The hyperfine ground state of a copper complex with 28 nuclei

A spin 1/2, S₁, has H = Σ A S₁·I (model values, MHz) with 1 × ⁶³Cu (I = 3/2, A = 60), 4 × ³⁵Cl (I = 3/2, A = 50), 8 × ¹⁴N (I = 1, A = 24), 1 × ¹⁴N (I = 1, A = 10), 8 × ¹H (I = 1/2, A = 6), 4 × ¹⁴N (I = 1, A = 4) and 2 × ¹H (I = 1/2, A = 3). Bound the lowest energy E₀.

Bounds are rounded outwards (lower ones down, upper ones up), term by term in the sums for δ. Errors come from the printed bounds.

E₀ is at least the sum of the minima of H's parts, and for spins a ≤ b a dot product lies between −a(b+1) and ab. Nucleus by nucleus, E₀ ≥ −60×(1/2)×(3/2 + 1) − 4×50×(1/2)×(3/2 + 1) − 8×24×(1/2)×(1 + 1) − 10×(1/2)×(1 + 1) − 8×6×(1/2)×(1/2 + 1) − 4×4×(1/2)×(1 + 1) − 2×3×(1/2)×(1/2 + 1) = −583.5.

Call the groups' total spins S₂ to S₈. A star of bonds has no sign problem, so by Perron–Frobenius the ground state has each at its largest size, K = 3/2 for S₂, 4×3/2 = 6 for S₃, 8×1 = 8 for S₄, 1 for S₅, 8×1/2 = 4 for S₆, 4×1 = 4 for S₇ and 2×1/2 = 1 for S₈. Lieb–Mattis gives its total spin, S = |3/2 + 6 + 8 + 1 + 4 + 4 + 1 − 1/2| = 25. The collinear state gives E₀ ≤ −(1/2)×(60×3/2 + 50×6 + 24×8 + 10×1 + 6×4 + 4×4 + 3×1) = −317.5, and group by group E₀ ≥ −60×(1/2)×(3/2 + 1) − 50×(1/2)×(6 + 1) − 24×(1/2)×(8 + 1) − 10×(1/2)×(1 + 1) − 6×(1/2)×(4 + 1) − 4×(1/2)×(4 + 1) − 3×(1/2)×(1 + 1) = −396.

Slice the couplings into nested layers, each with one coupling to a sum of spins S(…):
  10 S₁·S₂ ≥ −10×(1/2)×(3/2 + 1) = −12.5
  26 S₁·S(2,3) ≥ −26×(1/2)×(15/2 + 1) = −110.5
  14 S₁·S(2,3,4) ≥ −14×(1/2)×(31/2 + 1) = −115.5
  4 S₁·S(2,3,4,5) ≥ −4×(1/2)×(33/2 + 1) = −35
  2 S₁·S(2…6) ≥ −2×(1/2)×(41/2 + 1) = −21.5
  S₁·S(2…7) ≥ −1×(1/2)×(49/2 + 1) = −12.75
  3 S₁·S(2…8) ≥ −3×(1/2)×(51/2 + 1) = −39.75
So E₀ ≥ −347.5.

For spin 1/2 and A > 0 the ground state has every group up and the central spin down, mixed with single flip-flops. Its energy is −ΣAK/2 − δ, where the secular equation reads δ = Σ A²K/(2ΣAK + 2δ − A). Here 2ΣAK = 1270 and A²K = 60²×3/2 = 5400, 50²×6 = 15000, 24²×8 = 4608, 10²×1 = 100, 6²×4 = 144, 4²×4 = 64, 3²×1 = 9. The right side falls with δ, so upper and lower bounds alternate, starting from half the largest A:
  δ ≤ 30 gives δ ≥ 5400/1270 + 15000/1280 + 4608/1306 + 100/1320 + 144/1324 + 64/1326 + 9/1327 ≥ 4.25 + 11.71 + 3.52 + 0.07 + 0.1 + 0.04 + 0.006 = 19.696
  δ ≥ 19.696 gives δ ≤ 5400/1249.392 + 15000/1259.392 + 4608/1285.392 + 100/1299.392 + 144/1303.392 + 64/1305.392 + 9/1306.392 ≤ 4.33 + 11.92 + 3.59 + 0.08 + 0.12 + 0.05 + 0.007 = 20.097
  δ ≤ 20.097 gives δ ≥ 5400/1250.194 + 15000/1260.194 + 4608/1286.194 + 100/1300.194 + 144/1304.194 + 64/1306.194 + 9/1307.194 ≥ 4.319 + 11.902 + 3.582 + 0.076 + 0.11 + 0.048 + 0.006 = 20.043
  δ ≥ 20.043 gives δ ≤ 5400/1250.086 + 15000/1260.086 + 4608/1286.086 + 100/1300.086 + 144/1304.086 + 64/1306.086 + 9/1307.086 ≤ 4.32 + 11.904 + 3.583 + 0.077 + 0.111 + 0.05 + 0.007 = 20.052
So E₀ ≥ −(1270/4 + 20.052) = −337.552, and E₀ ≤ −337.543.

From above, couple spins of sizes a and b to c (a ⊗ b → c), step by step. In a coupled state Sᵢ acts as gᵢS(X) (projection theorem), with g = 1 at first. Joining X to Y adds the energy G times the product S(X)·S(Y), where G = Σ A gᵢgⱼ over the bonds between them:
  Align S(2,3,4) to 31/2: g = 3/31 for spin 3/2, 12/31 for spin 6 and 16/31 for spin 8.
  Align S(5,6,7,8) to 10: g = 1/10 for spin 1 and 2/5 for spin 4.
  S₁ with S(2,3,4), 1/2 ⊗ 31/2 → 15: product (240 − 0.75 − 255.75)/2 = −8.25, G = 60×(3/31) + 50×(12/31) + 24×(16/31) = 1164/31, energy −9603/31; g scales by (0.75 − 8.25)/240 = −1/32 and 33/32.
  S(1,2,3,4) with S(5,6,7,8), 15 ⊗ 10 → 25: product (650 − 240 − 110)/2 = 150, G = 10×(−1/32)×(1/10) + 6×(−1/32)×(2/5) + 4×(−1/32)×(2/5) + 3×(−1/32)×(1/10) = −53/320, energy −795/32.
So E₀ ≤ −9603/31 − 795/32 < −334.61, with S = 25.

Diagonalizing 8 states certifies −337.5497 ≤ E₀ ≤ −337.5496 MHz. Measured from the upper end, and relative to the 20.0496 that it gains below the collinear state, the errors are 1227% for nuclei, 292% for groups, 50% for layers, 0.012% for δ's lower bound on E₀ and 15% for the coupled state. At total Sᶻ = 25, ⟨Sᶻ⟩ ≈ −0.469 for S₁, 1.493 for S₂, 5.982 for S₃, 7.995 for S₄, 1.000 for S₅, 4.000 for S₆, 4.000 for S₇ and 1.000 for S₈, which add up to it apart from rounding.